Ground-state phase diagram of the hard-core lattice gas on the 1/5-depleted square lattice

The infinite 1/5-depleted square lattice consists of the integer points (x, y) with x + 2y not divisible by 5, with metric R² = x² + y². Each site has an occupation n = 0 or 1, and H = Σ V nᵢnⱼ − Σ μ nᵢ, counting each pair once, with couplings labelled by symmetry class. No two particles may form a pair of class 1.

class | R² | example | pairs per site
1 | 1 | (1,0) to (2,0) | 1
1′ | 1 | (0,1) to (1,1) | 1/2
2 | 2 | (1,0) to (0,1), ends share no class-1 neighbours | 1
3 | 4 | (1,0) to (3,0), a site at its midpoint | 1

Bound the ground-state energy per site, E₀, for all real V₁′, V₂, V₃ and μ.

With spatial averages θ = ⟨n⟩ and P = ⟨nᵢnⱼ⟩, the energy per site is E = −μθ + (1/2)V₁′P₁′ + V₂P₂ + V₃P₃. An inequality that holds in every state of a small cluster can be averaged over all the cluster's symmetry images. That makes it a linear constraint on these moments in any configuration, periodic or not. Below, a, b, c, … are the values on a cluster's sites, in order, and brackets give the classes of their pairs.

On the right triangle a (1,0), b (0,1), c (1,1) [ac excluded; bc in class 1′; ab in 2], the integer N = a−b+c has ⟨N⟩ = θ and ⟨N²⟩ = 3θ − 2P₁′ − 2P₂, so N(N−1) ≥ 0 gives L₁ = θ − P₁′ − P₂ ≥ 0.
On the straight row a (1,0), b (2,0), c (3,0) [ab excluded; bc in 1′; ac in 3], (a+b−c)(a+b−c−1) ≥ 0 gives L₂ = θ − P₁′ − P₃ ≥ 0.
On the sites of L₂, (a+b+c−1)(a+b+c−2) ≥ 0 gives L₃ = 1 − 3θ + P₁′ + P₃ ≥ 0.
On the sites of L₁, (a+b+c−1)(a+b+c−2) ≥ 0 gives L₄ = 1 − 3θ + P₁′ + P₂ ≥ 0.
On a (1,0), b (2,0), c (0,1), d (1,1), e (2,1) [ab, ad, be, de excluded; ac in 2; ae, bd in a further class 2′, with R² = 2; ce in 3], L₅ = ⟨(1−b)(1−c)(1−d)(1−e) + a(1−c)(1−e) + ce(1−a) + c(1−a)(1−b)(1−d)⟩ = 1 − 2θ − 2P₂ + 2P₃ ≥ 0.
On the sites of L₅, L₆ = ⟨c(1−b)(1−d)(1−e) + ac(1−e) + e(1−a)(1−c) + (1−a)(1−b)(1−c)(1−d)⟩ = 1 − 2θ + 2P₂ − 2P₃ ≥ 0.
On a (−1,−1), b (0,−1), c (1,−1), d (−1,0), e (1,0), f (−1,1), g (0,1), k (1,1), add these lines, whose means follow the arrows:
  −(a + b + c + d + e + f + g + k) → −8θ
  ab + ce + df + gk → 4P₁′
  bd + be + dg + eg → 4P₂
  ac + af + ck + fk → 4P₃
Over 81 allowed states the least sum is −2, so L₇ = 1 − 4θ + 2P₁′ + 2P₂ + 2P₃ ≥ 0.

These, with the obvious P₁′ ≥ 0, P₂ ≥ 0 and P₃ ≥ 0, enclose a polytope with 9 vertices. As E is linear, its least value at a vertex bounds E₀ from below.

vertex | k with Lₖ = 0 | θ | P₁′ | P₂ | P₃ | E
I | 1, 2, 3, 4, 5, 6, 7 | 1/2 | 1/2 | 0 | 0 | (V₁′ − 2μ)/4
II | 7 | 1/4 | 0 | 0 | 0 | −μ/4
III | 1, 2 | 0 | 0 | 0 | 0 | 0
IV | 1, 2, 3, 4, 5, 6 | 1/2 | 0 | 1/2 | 1/2 | (V₂ + V₃ − μ)/2
V | 3, 4, 7 | 3/8 | 0 | 1/8 | 1/8 | (V₂ + V₃ − 3μ)/8
VI | 3, 5, 7 | 1/3 | 0 | 1/6 | 0 | (V₂ − 2μ)/6
VII | 4, 6, 7 | 1/3 | 0 | 0 | 1/6 | (V₃ − 2μ)/6
VIII | 1, 5 | 1/4 | 0 | 1/4 | 0 | (V₂ − μ)/4
IX | 2, 6 | 1/4 | 0 | 0 | 1/4 | (V₃ − μ)/4

Periodic structures realize these:
I: particles only where 2x − y ≡ 2, 3 mod 5 (4-site cell).
II: particles only where 2x − y ≡ 2 mod 5 (4-site cell).
III: the empty lattice.
IV: particles only where x + y ≡ 0 mod 2 (8-site cell).
V: particles only where 2x − y ≡ 1, 4, 7 mod 10 (8-site cell).
VI: particles only where x + y ≡ 0 mod 3 (12-site cell).
VII: particles only where 2x − y ≡ 1, 4, 8, 12 mod 15 (12-site cell).
VIII: particles only at (0,−1), (−1,0), (1,0), (0,1), with periods (4,−2), (2,4) (16-site cell).
IX: particles only at (0,−1), (0,1), (2,1), (0,3), with periods (4,−2), (2,4) (16-site cell).

As all 9 are realized, the bound is always exact. A realized vertex is a ground state wherever no adjacent vertex (in brackets) is lower, for example:
VII: 3V₁′ ≥ 2V₃ + 2μ (I), μ ≥ 2V₃ (II), 3V₂ + 2V₃ ≥ μ (IV), 3V₂ ≥ V₃ + μ (V), V₃ + μ ≥ 0 (IX).
VIII: V₁′ ≥ V₂ + μ (I), μ ≥ V₂ (III), V₂ + 2V₃ ≥ μ (IV), V₂ + μ ≤ 0 (VI).
IX: V₁′ ≥ V₃ + μ (I), μ ≥ V₃ (III), 2V₂ + V₃ ≥ μ (IV), V₃ + μ ≤ 0 (VII).

The last table starts from the box in which each moment has its own range, and admits the Lₖ by cluster size. It counts the region's vertices and those that a structure realizes. The searches whose results were kept took 0.1 s, with candidate clusters and inequalities already listed.

inequalities | vertices | realized | relative volume
none | 16 | 1 | 512
up to 3 sites | 6 | 3 | 1.19
up to 5 sites | 8 | 7 | 1.04
up to 8 sites | 9 | 9 | 1.00